An exciton in a polarizable monolayer in a magnetic field

The Rytova–Keldysh attraction with screening length r₀ = 2 is v = ∫₀^∞ e^(−t) dt/√(r² + 4t²). In excitonic units the relative motion in the continuum plane has H = −½∇² + V, with V = −v + 0.0002r² for equal masses and zero pseudomomentum in a field B = 0.04. Enclose E, the lowest level with angular momentum m = 0.

Bounds are rounded outwards (lower ones down, upper ones up), and coefficients so as to lower each tangent and raise the parabola. Gaps and percentages come from the printed numbers.

Near 0, v ≈ 0.5 ln(2.246/r) + 0.25r, and far out v ≈ 1/r − 4/r³. Since V ≥ −1/r, the Coulomb level with no nodes, n = 1/2, gives E ≥ −1²/(2·0.5²) = −2. V is convex in 1/r, so it lies above its tangent at r = 0.82, −0.2952 − 0.3018/r. Hence E ≥ −0.2952 − 0.3018²/(2·0.5²) ≥ −0.4774. V is concave in r², so it lies below the parabola −0.5291 + 0.03839r² that touches at r = 1.9. Its frequency is ω = √0.07678, so E ≤ −0.5291 + ω ≤ −0.252.

The positive function ψ = (r + 0.87)^(0.6351) exp(−0.85r) has
  Hψ/ψ = V − 0.36125 + 0.06/r + 0.904835/(r + 0.87) + 0.115873995/(r + 0.87)².
Interval arithmetic shows that this exceeds −0.38 everywhere, so by Barta's theorem E does too.
Some values, each from the unrounded v:
r | r·v | V | tangent | parabola | Hψ/ψ
0.05 | 0.0957 | −1.91 | −6.33 | −0.529 | 0.0446
0.2 | 0.251 | −1.25 | −1.80 | −0.528 | −0.369
0.4 | 0.379 | −0.949 | −1.05 | −0.523 | −0.376
0.8 | 0.538 | −0.672 | −0.672 | −0.505 | −0.375
1 | 0.592 | −0.592 | −0.597 | −0.491 | −0.376
2 | 0.755 | −0.377 | −0.446 | −0.376 | −0.378
4 | 0.881 | −0.217 | −0.371 | 0.0851 | −0.373
8 | 0.955 | −0.107 | −0.333 | 1.93 | −0.357

Temple's E ≥ ⟨H⟩ − variance/(ρ − ⟨H⟩) needs a floor ρ under all but one level of m = 0. The tangent at r = 3.3, with n = 3/2, gives −0.0441 − 0.6986²/(2·1.5²) ≥ −0.1526. That is used as ρ. The trial φ = (1 + r)exp(−r) has Hφ = (1 − 0.5r)exp(−r) + Vφ, so ⟨H⟩ ≈ 0.16666667 − 0.54043322 + 0.00066667 = −0.37309988, the first term being kinetic, with variance 0.00282. Subtracting 0.00282/0.220 gives E ≥ −0.386.

Lehmann's and Ritz's bounds from (1 + αr)exp(−αr), with a geometric sequence of α chosen afresh in each row. The moments (uncertified) are Ritz's, and the variance is that of the mixture with the highest Temple bound. Gaps are relative to the last ⟨v⟩.
functions | first α | ratio | ⟨r⟩ | ⟨v⟩ | variance | lower | upper | gap/⟨v⟩ | seconds, given the α
1 | 1 | – | 1.56 | 0.540 | 0.0028 | −0.386 | −0.373 | 0.024 | 0.04
2 | 0.88 | 3 | 1.70 | 0.521 | 6.2e-4 | −0.3761 | −0.3733 | 0.0053 | 0.03
3 | 1 | 3 | 1.55 | 0.543 | 3.2e-4 | −0.3747 | −0.3732 | 0.0028 | 0.03
5 | 0.9 | 2 | 1.63 | 0.530 | 3.0e-5 | −0.37398 | −0.37386 | 2.3e-4 | 0.04
8 | 0.9 | 2 | 1.63 | 0.530 | 1.2e-5 | −0.373902 | −0.373864 | 7.2e-5 | 0.07
12 | 0.9 | 1.5 | 1.63 | 0.531 | 4.3e-7 | −0.3738789 | −0.3738771 | 3.4e-6 | 0.09
17 | 0.6 | 1.5 | 1.63 | 0.531 | 1.4e-8 | −0.373877347 | −0.373877284 | 1.2e-7 | 0.2

So −0.373877347 ≤ E ≤ −0.373877284. Half of the variance comes from r < 0.091 with one function, and from r < 2.9e-4 with 17. Relative to ⟨v⟩, the earlier lower bounds fall short of the best upper one by 306% (Coulomb), 19% (tangent) and 1.2% (Barta).

Varying r₀:
r₀ | tangent | parabola | lower | upper
0.7 | −0.862 | −0.372 | −0.65670 | −0.65668
1.4 | −0.592 | −0.292 | −0.45830 | −0.45828
2 | −0.4774 | −0.252 | −0.37388 | −0.37387
2.8 | −0.3862 | −0.214 | −0.30530 | −0.30527
5.6 | −0.2423 | −0.146 | −0.19494 | −0.19493